Ground-state phase diagram of the hard-core lattice gas on the honeycomb lattice

The infinite honeycomb lattice consists of the integer points (x, y) with x − y not divisible by 3, with metric R² = x² + xy + y². Each site has an occupation n = 0 or 1, and H = Σ V nᵢnⱼ − Σ μ nᵢ, counting each pair once, with couplings labelled by symmetry class. No two particles may form a pair of class 1, 2, 3, 4, 5 or 6.

class | R² | example | pairs per site
1 | 1 | (1,0) to (0,1) | 3/2
2 | 3 | (2,0) to (0,1) | 3
3 | 4 | (−1,0) to (1,0) | 3/2
4 | 7 | (−2,0) to (0,1) | 3
5 | 9 | (−2,0) to (1,0) | 3
6 | 12 | (−2,0) to (0,2) | 3
7 | 13 | (4,0) to (0,1) | 3
8 | 16 | (−2,0) to (2,0) | 3/2

Bound the ground-state energy per site, E₀, for all real V₇, V₈ and μ.

With spatial averages θ = ⟨n⟩ and P = ⟨nᵢnⱼ⟩, the energy per site is E = −μθ + 3V₇P₇ + (3/2)V₈P₈. An inequality that holds in every state of a small cluster can be averaged over all the cluster's symmetry images. That makes it a linear constraint on these moments in any configuration, periodic or not. Below, a, b, c, … are the values on a cluster's sites, in order, and brackets give the classes of their pairs.

On the 10-site cluster a (0,−1), b (4,−1), c (−1,0), d (4,0), e (−1,1), f (3,1), g (0,2), k (1,2), l (−1,3), m (1,3), add these lines, whose means follow the arrows:
  a + b → 2θ
  −(ak + al + bg + bm) → −4P₇
  −2ab → −2P₈
  cm + dl − (af + be) → 0, in a further class 9, with R² = 19
  am + bl − (ad + bc) → 0, in a further class 10, with R² = 21
Over 32 allowed states the least sum is 0, so L₁ = θ − 2P₇ − P₈ ≥ 0.
On the 12-site cluster a (0,−2), b (2,−2), c (0,−1), d (1,−1), e (−2,0), f (−1,0), g (1,0), k (2,0), l (−1,1), m (0,1), o (−2,2), p (0,2) [63 pairs excluded; ap, bo, ek in class 8], the integer N = a+b+c+d+e+f+g+k+l+m+o+p has ⟨N⟩ = 12θ and ⟨N²⟩ = 12θ + 6P₈, so (N−1)(N−2) ≥ 0 gives L₂ = 1 − 12θ + 3P₈ ≥ 0.
On a (0,−2), b (2,−2), c (3,−2), d (0,−1), e (1,−1), f (3,−1), g (−2,0), k (−1,0), l (1,0), m (2,0), o (−1,1), p (0,1), r (2,1), s (−2,2), t (0,2), u (1,2), add:
  g − (a + b + c + d + e + f + k + l + m + o + p + r + s + t + u) → −14θ
  af + bu + co + ct + du + fk + kr + rs → 8P₇
  at + bs − gm → P₈
  ar + fs − (cg + gu) → 0, in class 9
  au + cs − (fg + gr) → 0, in class 10
Over 36 allowed states the least sum is −1, so L₃ = 1 − 14θ + 8P₇ + P₈ ≥ 0.
On a (2,−2), b (3,−2), c (0,−1), d (1,−1), e (3,−1), f (4,−1), g (−1,0), k (1,0), l (2,0), m (4,0), o (−1,1), p (0,1), r (2,1), s (3,1), t (−2,2), u (0,2), v (1,2), w (3,2), β (−1,3), γ (1,3), ζ (2,3), η (0,4), add:
  −(e + g + k + l + o + p + r + u + v + β + γ + ζ) → −12θ
  as + bo + cβ + dm + eg + eζ + fγ + gr + kζ + oη + tγ + wβ → 12P₇
  eβ − (at + bw + cf + mη) → −3P₈
  gγ + oζ − (cs + dw) → 0, in class 9
  gη + tζ − (dη + st) → 0, in class 10
  gζ − cw → 0, in a further class 12, with R² = 27
Over 118 allowed states the least sum is −1, so L₄ = 1 − 12θ + 12P₇ − 3P₈ ≥ 0.

These, with the obvious P₇ ≥ 0 and P₈ ≥ 0, enclose a polytope with 8 vertices. As E is linear, its least value at a vertex bounds E₀ from below.

vertex | k with Lₖ = 0 | θ | P₇ | P₈ | E
I | 1 | 0 | 0 | 0 | 0
II | 3 | 1/14 | 0 | 0 | −μ/14
III | 1, 2, 3 | 1/11 | 1/33 | 1/33 | (2V₇ + V₈ − 2μ)/22
IV | 1, 2 | 1/12 | 1/24 | 0 | (3V₇ − 2μ)/24
V | 1, 3, 4 | 1/12 | 1/72 | 1/18 | (V₇ + 2V₈ − 2μ)/24
VI | 3, 4 | 2/27 | 0 | 1/27 | (3V₈ − 4μ)/54
VII | 2, 3 | 1/12 | 1/48 | 0 | (3V₇ − 4μ)/48
VIII | 1, 4 | 1/15 | 0 | 1/15 | (3V₈ − 2μ)/30

Periodic structures realize these:
I: the empty lattice.
II: particles only where 4x − y ≡ 2 mod 21 (14-site √7×√7 cell).
III: particles only where 4x − y ≡ 1, 17 mod 33 (22-site cell).
IV: particles only where 2x + 7y ≡ 1, 14 mod 36 (24-site cell).
V: particles only where 4x − y ≡ 1, 17 mod 36 (24-site cell).
VI: particles only at (−1,−3), (4,−3), (0,1), (4,2), with periods (9,0), (0,9) (54-site 3√3×3√3 cell).

No structure was found for VII or VIII, so the bounds do not meet everywhere. At μ = 0, V₇ = 0, V₈ = −1, for example, VIII and V give −1/10 ≤ E₀ ≤ −1/12, a gap of 20% of the range of the realized vertices' energies, −1/12 to 0. A structure found away from the vertices narrows this gap. A realized vertex is a ground state wherever no adjacent vertex (in brackets) is lower:
I: μ ≤ 0 (II), 3V₇ ≥ 2μ (IV), 3V₈ ≥ 2μ (VIII).
II: μ ≥ 0 (I), 21V₈ ≥ μ (VI), 21V₇ ≥ 4μ (VII).
III: 9V₇ + 2μ ≥ 12V₈ (IV), 10V₈ + 2μ ≥ 13V₇ (V), 4μ ≥ 15V₇ + 24V₈ (VII).
IV: 2μ ≥ 3V₇ (I), 12V₈ ≥ 9V₇ + 2μ (III), V₇ ≤ 0 (VII).
V: 13V₇ ≥ 10V₈ + 2μ (III), 2μ ≥ 9V₇ + 6V₈ (VI), 2V₈ + 2μ ≥ 5V₇ (VIII).
VI: μ ≥ 21V₈ (II), 9V₇ + 6V₈ ≥ 2μ (V), 6V₈ + μ ≥ 0 (VIII).

The last table starts from the box in which each moment has its own range, and admits the Lₖ by cluster size. It counts the region's vertices and those that a structure realizes. The searches whose results were kept took 0.3 s, with candidate clusters and inequalities already listed.

inequalities | vertices | realized | relative volume
none | 8 | 1 | 23200
up to 10 sites | 4 | 1 | 1930
up to 12 sites | 4 | 2 | 1.49
up to 16 sites | 6 | 4 | 1.02
up to 22 sites | 8 | 6 | 1.00